Choosing moments to bound the energy of a seven-site cluster with 13 bonds in the Hubbard model

The seven sites have one orbital each, and the 13 bonds are 1–2–…–7, 1–3, 1–4, 1–6, 2–5, 2–6, 2–7 and 4–6. The Hamiltonian is H = −t Σ hᵢⱼ + U Σ nᵢ↑nᵢ↓, where hᵢⱼ = Σσ (c†ᵢσ cⱼσ + h.c.) hops along a bond. Here t = 1 and U = 4, so energies are in units of t.

E₀ is the lowest energy of this finite lattice model with eight electrons. Which of 10 families of constraints raise a lower bound on it most cheaply?

Bounds are rounded outwards (lower ones down, upper ones up). Unless stated otherwise, gaps and percentages come from the printed numbers.

The one-electron levels are −3.921, −0.946, −0.446, 0.354, 0.799, 1.848 and 2.313, so eight free electrons close a shell below a gap of 0.445, at a total of −9.92. With the interaction, the best determinant found, which breaks spin symmetry with |n↑ − n↓| up to 0.73, gives E₀ ≤ −1.3194, and a Lanczos vector of spin 0 over 1225 determinants gives E₀ ≤ −2.2475. Their difference, 0.9281, serves as the correlation energy.

A ground state makes the matrix ⟨A†B⟩ positive semidefinite for A, B in any list of operators, and has ⟨A†(Σnᵢ − 8)⟩ = 0, so the least ⟨H⟩ under these conditions is a lower bound. The first list has 1, cᵢσ, nᵢ, nᵢ↑nᵢ↓, cᵢ↑cᵢ↓, the spins Sᵢ and their adjoints. Averaging over spin rotations leaves 161 unknown moments, and the bound is −5.9091. No state has the optimal moments found. They make site 1 empty, single and double with probabilities p₀ = 0.000, p₁ = 1.000 and p₂ = 0.000, for which Cauchy–Schwarz limits √(⟨h₁₂⟩² + ⟨h₁₃⟩² + ⟨h₁₄⟩² + ⟨h₁₆⟩²) to √(8p₁)(√p₀ + √p₂) = 0.00, yet they have √(0.066² + 1.087² + 1.085² + 0.726²) = 1.70.

At site 3 the equations of motion are
  [c₃↑, H] = −c₁↑ − c₂↑ − c₄↑ + 4n₃↓c₃↑,
  [n₃↓c₃↑, H] = 4n₃↓c₃↑ − (n₃↓c₁↑ − S⁻₃c₁↓ + c†₁↓c₃↑c₃↓) − (n₃↓c₂↑ − S⁻₃c₂↓ + c†₂↓c₃↑c₃↓) − (n₃↓c₄↑ − S⁻₃c₄↓ + c†₄↓c₃↑c₃↓).
They suggest some of these 10 candidates, each taken together with adjoints, spin-rotated images and i ↔ j:
- Hubbard operators: nᵢ↓cᵢ↑ on the 7 sites
- spin-flip hops: c†ᵢ↑cⱼ↓ on the 13 bonds
- singlet pairs: cᵢ↑cⱼ↓ − cᵢ↓cⱼ↑ on the 13 bonds
- spin-dressed electrons: Sᶻᵢcⱼ↑ + S⁻ᵢcⱼ↓ on the 13 bonds
- charge-dressed electrons: nᵢcⱼ↑ on the 13 bonds
- spin-3/2 operators: S⁺ᵢcⱼ↓ on the 13 bonds
- electron triples: cᵢ↑cᵢ↓cⱼ↑ on the 13 bonds
- distant spin dressings: Sᶻᵢcₖ↑ + S⁻ᵢcₖ↓ on the 8 pairs i, k two bonds apart
- distant pairs: cᵢσ cₖσ′ on the 8 pairs i, k two bonds apart
- three-site density matrices: ρ ⪰ 0 on the 25 connected triples

Each round tries every candidate left. The table gives the share of the remaining gap that it closes, and in brackets the moments that it adds. Of those that close at least 2% and a third of the round's largest share, the best per added moment is kept. A row ends when its family is kept. We stop after six rounds. Figures for sets whose bounds aren't printed use unrounded values.

candidate | round 1 | round 2 | round 3 | round 4 | round 5 | round 6
Hubbard operators | 68% (63)
spin-flip hops | 0% (247) | 0% (221) | 0.4% (164) | 0% (156) | 0% (117) | 0% (117)
singlet pairs | 22% (169) | 0% (143) | 0% (143) | 0% (143) | 0% (104) | 0% (104)
spin-dressed electrons | 0% (442) | 56% (491)
charge-dressed electrons | 26% (404) | 14% (453) | 21% (714) | 17% (794)
spin-3/2 operators | 0% (413) | 0% (387) | 3% (108) | 1% (0) | 2% (0)
electron triples | 0% (434) | 0% (408) | 1% (369) | 0.3% (369) | 0.3% (330) | 0.4% (330)
distant spin dressings | 0% (202) | 26% (246) | 43% (454)
distant pairs | 8% (112) | 0% (96) | 1% (96) | 0% (82) | 0% (82) | 0% (82)
three-site density matrices | 57% (1763) | 38% (1700) | 24% (1397) | 10% (1325) | 6% (1075) | 6% (1075)

round | added | moments | largest block | seconds for the kept set | E₀ ≥ | gap/correlation energy
1 | Hubbard operators | 224 | 14 | 0.06 | −3.4031 | 125%
2 | spin-dressed electrons | 715 | 40 | 0.4 | −2.7600 | 55%
3 | distant spin dressings | 1169 | 56 | 1.2 | −2.5418 | 32%
4 | charge-dressed electrons | 1963 | 82 | 4.4 | −2.4924 | 26%
5 | spin-3/2 operators | 1963 | 82 | 5.3 | −2.4872 | 26%
6 | three-site density matrices | 3038 | 82 | 16 | −2.4739 | 24%

The spin-dressed electrons work together with the Hubbard operators: they raise the bound by under 0.001 in round 1, but by 0.6431 in round 2. Once the Hubbard operators are in, the gain from three-site density matrices falls from 2.097 to 0.445. Leaving one family out of the final set multiplies its gap by 3.9 (Hubbard operators), 2.2 (spin-dressed electrons), 1.52 (distant spin dressings), 1.16 (charge-dressed electrons), 1.01 (spin-3/2 operators) and 1.06 (three-site density matrices).

Here are some uncertified moments of the optima found, beside the trial state's. Spin correlations are left out where the energy needn't fix them yet.

moment | round 1 | round 2 | round 6 | trial state
⟨n₁⟩ | 1.114 | 1.135 | 1.143 | 1.181
⟨n₂⟩ | 1.156 | 1.143 | 1.131 | 1.105
⟨n₃⟩ | 1.167 | 1.163 | 1.169 | 1.175
⟨n₄⟩ | 1.164 | 1.153 | 1.134 | 1.104
⟨n₅⟩ | 1.124 | 1.173 | 1.197 | 1.240
⟨n₁↑n₁↓⟩ | 0.154 | 0.191 | 0.198 | 0.230
⟨n₂↑n₂↓⟩ | 0.207 | 0.216 | 0.209 | 0.201
⟨n₃↑n₃↓⟩ | 0.209 | 0.220 | 0.228 | 0.238
⟨n₄↑n₄↓⟩ | 0.212 | 0.218 | 0.211 | 0.207
⟨n₅↑n₅↓⟩ | 0.163 | 0.220 | 0.242 | 0.280
⟨h₁₂⟩ | 0.441 | 0.368 | 0.270 | 0.110
⟨h₁₃⟩ | 0.854 | 0.733 | 0.740 | 0.669
⟨h₁₄⟩ | 0.593 | 0.574 | 0.616 | 0.687
⟨h₁₆⟩ | 0.524 | 0.637 | 0.586 | 0.659
⟨h₂₃⟩ | 0.747 | 0.892 | 0.954 | 1.127
⟨S₁·S₂⟩ | – | −0.056 | −0.023 | −0.002
⟨S₁·S₃⟩ | – | −0.077 | −0.094 | −0.055
⟨S₁·S₄⟩ | – | −0.051 | −0.072 | −0.073
⟨S₁·S₆⟩ | – | −0.080 | −0.045 | −0.103

The mean occupations per one-electron orbital, each rounded on its own, are:

level | round 1 | round 2 | round 6 | trial state
−3.921 | 1.999 | 1.964 | 1.955 | 1.942
−0.946 | 1.931 | 1.847 | 1.834 | 1.827
−0.446 | 1.698 | 1.740 | 1.764 | 1.792
0.354 | 1.233 | 1.406 | 1.438 | 1.624
0.799 | 0.772 | 0.734 | 0.591 | 0.410
1.848 | 0.244 | 0.173 | 0.224 | 0.220
2.313 | 0.123 | 0.135 | 0.194 | 0.186

With the multipliers checked in interval arithmetic, the families kept give −2.4739 ≤ E₀ ≤ −2.2475. For other values of U, here is the bracket with the first list and Hubbard operators, and the share of it that one more family closes. Families that would need 1800 moments or more in the original model are left out.

U | −8 | −2 | 1 | 2 | 8 | 16
E₀ ≤ | −35.303 | −15.115 | −7.687 | −5.675 | 3.081 | 11.871
E₀ ≥ | −36.315 | −15.547 | −7.891 | −6.232 | 1.395 | 9.976
spin-flip hops | 0% | 0% | 0% | 0% | 0% | 0%
singlet pairs | 0% | 0% | 0% | 0% | 0% | 0%
spin-dressed electrons | 12% | 32% | 66% | 59% | 58% | 60%
charge-dressed electrons | 52% | 38% | 29% | 18% | 17% | 26%
spin-3/2 operators | 0% | 0% | 0% | 0% | 0% | 0%
electron triples | 0% | 0% | 0% | 0% | 0% | 3%
distant spin dressings | 7% | 25% | 41% | 32% | 26% | 22%
distant pairs | 0% | 0% | 0% | 0% | 0% | 0%